A ring of 25 squares around 1/6 of a flux quantum

A B C D E F G ·
H I ○ ○ ○ J K L
M N O P Q R S ·
T U V W X Y · ·

A flux f = 1/6 threads the hole ○, and the lettered unit squares are field-free, with Neumann walls. Bound the lowest eigenvalue λ₁ of the continuum magnetic Laplacian.

Bounds, including those on the difference between two levels, are rounded outwards (lower ones down, upper ones up). Gaps and that difference come from the printed bounds.

For an upper bound, let ψ have constant modulus, and let its phase change only across the strips from the hole to the outside: C, D and E of length 1; HI, OV, PW and QX of length 2; JKL of length 3. They add like resistors, to Σ1/length = 16/3, so λ₁ ≤ (π/3)²/(25×16/3) ≤ 0.00823.

From below, split ψ into its means on the squares and a remainder, which costs at least π². That gives 1/λ₁ ≤ 1/a + 1/π², where a is the lowest level of the squares' graph Laplacian, with the phase π/3 on NO and UV. Less 0.00488, that matrix has these Gaussian pivots:

square | neighbours | diagonal | pivot
A | B H | 1.99512 | 1.995
B | A C I | 2.99512 | 2.494
C | B D | 1.99512 | 1.594
D | C E | 1.99512 | 1.368
E | D F | 1.99512 | 1.264
F | E G J | 2.99512 | 2.204
G | F K | 1.99512 | 1.541
H | A I M | 2.99512 | 2.346
I | B H N | 2.99512 | 1.694
J | F K R | 2.99512 | 2.400
K | G J L S | 3.99512 | 2.642
L | K | 0.99512 | 0.617
M | H N T | 2.99512 | 2.386
N | I M O U | 3.99512 | 2.660
O | N P V | 2.99512 | 2.619
P | O Q W | 2.99512 | 2.613
Q | P R X | 2.99512 | 2.612
R | J Q S Y | 3.99512 | 3.012
S | K R | 1.99512 | 0.792
T | M U | 1.99512 | 1.436
U | N T V | 2.99512 | 1.469
V | O U W | 2.99512 | 1.470
W | P V X | 2.99512 | 1.450
X | Q W Y | 2.99512 | 1.378
Y | R X | 1.99512 | 4.4×10⁻⁵

All 25 are positive, so a > 0.00488 and λ₁ ≥ 0.00487. On Crouzeix–Raviart triangles of diameter h:

h | edges | Liu's bound | linear Ritz | gap/Ritz | time
1 | 166 | 0.00513 | 0.00592 | 13% | 20 ms
1/2 | 632 | 0.00535 | 0.00566 | 5.5% | 50 ms
1/4 | 2464 | 0.00543 | 0.00557 | 2.5% | 90 ms
1/8 | 9728 | 0.005475 | 0.005525 | 0.90% | 0.4 s

Given Liu's bound on a higher level, Lehmann–Goerisch with quartic elements encloses two.

f | graph bound | given | λ₁ | λ₂ | strips' bound
1/12 | 0.00122 | λ₃ ≥ 0.307 | 0.001386 to 0.001387 | 0.1469 to 0.1470 | π²/4800 ≤ 0.00206
1/6 | 0.00487 | λ₃ ≥ 0.328 | 0.005499 to 0.005500 | 0.1324 to 0.1325 | π²/1200 ≤ 0.00823
1/4 | 0.0107 | λ₃ ≥ 0.355 | 0.01216 to 0.01217 | 0.1142 to 0.1143 | 3π²/1600 ≤ 0.0186
1/3 | 0.0185 | λ₃ ≥ 0.386 | 0.02092 to 0.02093 | 0.09572 to 0.09573 | π²/300 ≤ 0.0329
5/12 | 0.0269 | λ₃ ≥ 0.416 | 0.03036 to 0.03037 | 0.08000 to 0.08001 | π²/192 ≤ 0.0515
1/2 | 0.0314 | λ₃ ≥ 0.433 | 0.03549 to 0.03550 | 0.07271 to 0.07272 | 3π²/400 ≤ 0.0741

At f = 1/2 they avoid crossing by 0.0372 to 0.0373, and the lower quartic state has these probabilities, in percent and uncertified:

3.2 2.4 0.8 0.1 0.8 2.4 3.3   ·
3.9 3.6   ○   ○   ○ 3.6 3.9 4.2
4.7 4.8 5.4 5.6 5.3 4.8 4.5   ·
5.2 5.3 5.6 5.7 5.6 5.3   ·   ·